Dicke model of 20 + 4 + 10 qubits with a direct dipole coupling

Qubits with Pauli matrices X, Y, Z form groups of N = 20, 4 and 10, and Σₛ sums over group s. They couple to an untruncated mode through q = a + a† and yₛ = ΣₛXᵢ/√Nₛ. In units of a's quantum,
H = a†a + 0.25Σ₁Zᵢ + 0.5Σ₂Zᵢ + 0.75Σ₃Zᵢ + 0.6qy₁ + 0.5qy₂ + 0.2qy₃ + 0.5y₂y₃.
Enclose the ground energy E over all spin sectors, and ⟨q²⟩.

Bounds are rounded outwards (lower ones down, upper ones up), and product states' energies are rounded up. Gaps come from the printed numbers.

With |A|² = A†A, a†a = |a − a†|²/4 + q²/4 − 1/2, so the commuting coordinates x = (q, y₁, y₂, y₃) have the potential xᵀKx/4, with K = [1, 1.2, 1, 0.4; 1.2, 0, 0, 0; 1, 0, 0, 1; 0.4, 0, 1, 0]. The qubits' splittings are Δ = 0.5, 1, 1.5. If each group were an oscillator (Holstein–Primakoff), the squared frequencies would be the eigenvalues of diag(1, 0.5, 1, 1.5)(K + diag(0, 0.5, 1, 1.5)), so z⁴ − 4.5z³ + 3.1025z² + 2.19z − 0.675 = 0 and z ≈ −0.566, 0.250, 1.39, 3.42. A negative root means that ⟨X⟩ = 0 is unstable at large N, so there is no estimate. A product state with ⟨X⟩ = 0.97, 0.958, 0.214, and each mode in its best Gaussian state, gives E ≤ −22.1283. Ritz's method on 3185 permutation-symmetric states about it gives E ≤ −22.1593, a gain of C ≈ 0.0310.

From below, subtract |A|²/4 for one operator A on each mode and each qubit, as if the ground state were a Gaussian in x.
For a: A = (a − a†) + 0.965q + 1.291y₁ + 0.744y₂ + 0.162y₃. Its commutator leaves (0.965 − 1)/2 = −0.0175.
For a qubit of group 1: A = −icY + 1.43(X − y₁/√20) + (0.124q + 0.34y₁ − 0.279y₂ − 0.011y₃)/√20. Its own X has the weight 1.43 + (0.34 − 1.43)/20 = 1.3755, so c = 0.5/1.3755 ≈ 0.36350 makes the commutator supply 0.25Z. In the sum over the group, Σ(X − y/√N)² = N − y² and its cross terms cancel, so the group costs 20(c² + 1.43²)/4 ≤ 10.8852.
For a qubit of group 2: A = −icY + 1.875(X − y₂/√4) + (0.127q − 0.495y₁ + 1.588y₂ + 0.087y₃)/√4. Its own X has the weight 1.875 + (1.588 − 1.875)/4 = 1.80325, so c = 1/1.80325 ≈ 0.55455, and the cost is 4(c² + 1.875²)/4 ≤ 3.8232.
For a qubit of group 3: A = −icY + 1.242(X − y₃/√10) + (0.191q − 0.132y₁ + 0.601y₂ + 1.228y₃)/√10. Its own X has the weight 1.242 + (1.228 − 1.242)/10 = 1.2406, so c = 1.5/1.2406 ≈ 1.20909, and the cost is 10(c² + 1.242²)/4 ≤ 7.5112.
Let W's rows be the linear forms in x that end each A. What is left of K is
K + diag(0, 1.43², 1.875², 1.242²) − WᵀW = [0.000789, 0.000102, 0.000169, −0.000563; 0.000102, 0.00017, −0.000252, −0.000241; 0.000169, −0.000252, 0.001303, 0.000219; −0.000563, −0.000241, 0.000219, 0.000646].
That is positive semidefinite, with the nonzero pivots 7.9e-4, 1.6e-4, 7.9e-4, 6.1e-5, so E ≥ −0.0175 − 10.8852 − 3.8232 − 7.5112 = −22.2371.

With more digits, and with parts of W left out:
restriction | lower bound | gap/C | time
no x in the mode's A (adiabatic) | −22.641 | 16 | 10 ms
W diagonal | −23.308 | 37 | 10 ms
no q in the qubits' A | −22.259 | 3.2 | 10 ms
no y in the mode's A | −22.636 | 15 | 10 ms
no restriction | −22.2265 | 2.2 | 10 ms

Re-optimized squares give H + 0.01q² ≥ −21.6984 and H − 0.01q² ≥ −22.8066. Subtracting E ≤ −22.1593 and dividing shows 46.09 ≤ ⟨q²⟩ ≤ 64.73 in the ground state, where a's vacuum has 1.

With one thing changed, and C taken afresh in each row:
change | product state's ⟨X⟩ | its energy | oscillator estimate | E | gap/C
mode–qubit couplings × 0.25 | 0, 0, 0 | −14.5000 | −14.6619 | [−14.6465, −14.6431] | 0.024
× 0.5 | 0.305, 0.466, −0.145 | −14.521 | unstable | [−14.787, −14.769] | 0.073
× 0.75 | 0.89, 0.887, −0.067 | −16.752 | unstable | [−16.909, −16.809] | 1.8
× 1.5 | 0.995, 0.993, 0.755 | −41.853 | unstable | [−41.908, −41.868] | 2.7
× 2 | 0.999, 0.998, 0.926 | −72.9943 | unstable | [−73.0322, −73.0041] | 2.9
each N × 4 | 0.97, 0.958, 0.214 | −88.513 | unstable | [−88.609, −88.544] | 2.1
each N × 20 | 0.97, 0.958, 0.214 | −442.567 | unstable | [−442.663, −442.598] | 2.1